Lehmann's bounds on four ¹A′ levels of BeLiHe⁷⁺ (isosceles triangle with apex angle 90°, R = 0.8 bohr)

Two electrons move in the continuum around fixed nuclei: Be and Li are each a distance R from He, at an angle of 90°, where R = 0.8. In atomic units Ĥ = h₁ + h₂ + 1/r₁₂, with h = −∇²/2 − 4/r_Be − 2/r_He − 3/r_Li. Energies omit the nuclear repulsion, 6/0.8 + 8/0.8 + 12/1.131 ≈ 28.11. The point group is Cs, with Be at (0.52, 0, 0), He at (−0.17, −0.41, 0) and Li at (−0.58, 0.27, 0). In the sector ¹A′ (totally symmetric), the levels are E₀ ≤ E₁ ≤ …, with each multiplet counted once. Enclose the lowest few together.

Energy bounds are rounded outwards (lower ones and ρ down, upper ones up), and certified gaps are rounded up. Heights above E₀ and their percentages come from the printed bounds.

The states of h below −3.21 are counted by the eigenvalues above 1 of its Birman–Schwinger kernel. Expanding that in 1518 Sturmians, with a bound on the rest, shows that eigenvalue number 14 is at most 0.962, so there are only 13: 9×a′ + 4×a″. Gaussian orbitals |i⟩ approximate those, and 9×a′ + 3×a″ more allow for correlation. Bounds on their residuals prove h ≥ Σ eᵢ|i⟩⟨i| − 3.21(1 − P), where P projects on all 25. These are the main ones used below, with their radius about the centre of charge, their mean inverse distance from each kind of centre (which shows where they sit) and their e:

orbital | √⟨r²⟩ | ⟨1/r_Be⟩ | ⟨1/r_He⟩ | ⟨1/r_Li⟩ | e
1a′ | 0.606 | 3.58 | 1.52 | 1.09 | −13.514
2a′ | 0.732 | 1.54 | 1.55 | 2.67 | −10.569
3a′ | 0.821 | 1.26 | 2.20 | 1.51 | −7.852
4a′ | 1.1 | 1.28 | 1.07 | 1.25 | −5.594
5a′ | 1.3 | 1.15 | 0.82 | 0.83 | −5.211

Without repulsion a configuration has its bare energy, the sum of its e. A state with an electron outside P is only known to lie above −13.514 − 3.21 = −16.724, a ceiling on every bound from these orbitals. Bazley's projection restores part of the repulsion: by Cauchy–Schwarz, 1/r₁₂ is at least the operator that is (Q r₁₂ Q)⁻¹ on a set Q of configurations and 0 elsewhere, so that replacement lowers every level.

Alone in Q, a configuration is lifted by 1/⟨r₁₂⟩, which is less than its true ⟨1/r₁₂⟩, while the others stay at their bare energies. The lowest few are:

sector | configuration | bare | ⟨r₁₂⟩ | bare + 1/⟨r₁₂⟩ | ⟨1/r₁₂⟩
¹A′ | (1a′)² | −13.514 − 13.514 = −27.028 | 0.6210 | −25.42 | 2.23
¹A′ | 1a′ 2a′ | −13.514 − 10.569 = −24.083 | 0.8769 | −22.94 | 1.62
¹A′ | 1a′ 3a′ | −13.514 − 7.852 = −21.366 | 0.9278 | −20.29 | 1.42
¹A′ | (2a′)² | −10.569 − 10.569 = −21.138 | 0.8216 | −19.92 | 1.72
¹A′ | 1a′ 4a′ | −13.514 − 5.594 = −19.108 | 1.081 | −18.18 | 1.32
¹A′ | 1a′ 5a′ | −13.514 − 5.211 = −18.725 | 1.276 | −17.94 | 1.06
¹A′ | 2a′ 3a′ | −10.569 − 7.852 = −18.421 | 0.9022 | −17.31 | 1.53

That projection supplies a ρ ≤ Eₙ. Take the lowest n Ritz functions ψ of K correlated Gaussians, with upper bounds λ and residuals r = (Ĥ − λ)ψ. If their matrix of (Ĥ − x)(Ĥ − ρ) has k negative eigenvalues, then at least k levels lie between x and ρ, so Eₙ₋ₖ > x. That is Lehmann's bound. Even with half its kinetic energy, h is certified to stay above −23. So with T the electrons' kinetic energy and any s > 0, Ĥ + c ≥ (T + s)/2 for c = 46 + s/2. Dividing the product by Ĥ + c gives a weighted bound, in which (ρ + c)μ takes the place of ‖r‖² when x is near λ, for a certified μ ≥ 2⟨r|(T + s)⁻¹|r⟩. For comparison, "one by one" estimates the gap from applying that to single functions from the top down, each taking as its ρ the better of the result for the level above and Bazley's bound on it.

¹A′ has 18·19/2 (a′⊗a′) + 7·8/2 (a″⊗a″) = 199 configurations. With Q made from the lowest orbitals:

orbitals | size of Q | E₀ ≥ | E₁ ≥ | E₂ ≥ | E₃ ≥ | E₄ ≥
1 | 1 | −25.418 | −24.083 | −21.366 | −21.138 | −19.108
2 | 3 | −25.347 | −22.819 | −21.366 | −19.848 | −19.108
3 | 6 | −25.333 | −22.798 | −20.247 | −19.806 | −19.108
4 | 7 | −25.328 | −22.798 | −20.246 | −19.805 | −19.108
6 | 16 | −25.286 | −22.752 | −20.240 | −19.775 | −18.212
9 | 31 | −25.274 | −22.727 | −20.222 | −19.734 | −18.118
13 | 55 | −25.270 | −22.724 | −20.191 | −19.731 | −18.113
19 | 120 | −25.205 | −22.668 | −20.160 | −19.669 | −18.003
25 | 199 | −25.137 | −22.595 | −20.091 | −19.596 | −17.970

Take n = 4, ρ = −17.97, s = 10 and c = 51. In brackets is each Ritz value's gap to its weighted lower bound, with both rounded outwards:

K | λ₀ | λ₁ | λ₂ | λ₃ | seconds
8 | −24.569 (11.962) | −21.868 (12.187) | −19.162 (8.639) | −18.863 (8.552) | 0.5
16 | −24.852 (1.845) | −22.274 (3.613) | −19.741 (5.461) | −19.273 (5.010) | 0.9
32 | −24.961 (0.370) | −22.419 (0.713) | −19.937 (2.331) | −19.420 (2.388) | 2.0
64 | −24.987 (0.104) | −22.456 (0.171) | −19.996 (0.663) | −19.469 (0.658) | 4.9
128 | −24.995 (0.016) | −22.465 (0.030) | −20.013 (0.114) | −19.482 (0.126) | 15
256 | −24.9968 (0.0023) | −22.4672 (0.0048) | −20.016 (0.017) | −19.485 (0.020) | 51

At K = 256, the certified gaps compare with the estimates from the matrix's diagonal alone:

level | ‖r‖²/(ρ − λ) | unweighted gap | μ(ρ + c)/(ρ − λ) | weighted gap | one by one
E₀ | 5.12/7.0268 ≈ 0.73 | 0.76 | 0.000482·33.03/7.0268 ≈ 0.0023 | 0.0023 | 0.0055
E₁ | 6.03/4.4972 ≈ 1.3 | 1.6 | 0.000641·33.03/4.4972 ≈ 0.0047 | 0.0048 | 0.0083
E₂ | 4.81/2.046 ≈ 2.4 | 2.5 | 0.00101·33.03/2.046 ≈ 0.016 | 0.017 | 0.062
E₃ | 4.61/1.515 ≈ 3.0 | 2.8 | 0.000874·33.03/1.515 ≈ 0.019 | 0.020 | 0.019

level | leading configurations (uncertified) | best enclosure | height above E₀
E₀ | (1a′)² 94% | [−24.9991, −24.9968] | —
E₁ | 1a′ 2a′ 93% | [−22.4720, −22.4672] | [2.5248, 2.5319] (±0.14%)
E₂ | 1a′ 3a′ 93% | [−20.033, −20.016] | [4.9638, 4.9831] (±0.19%)
E₃ | (2a′)² 92% | [−19.505, −19.485] | [5.4918, 5.5141] (±0.20%)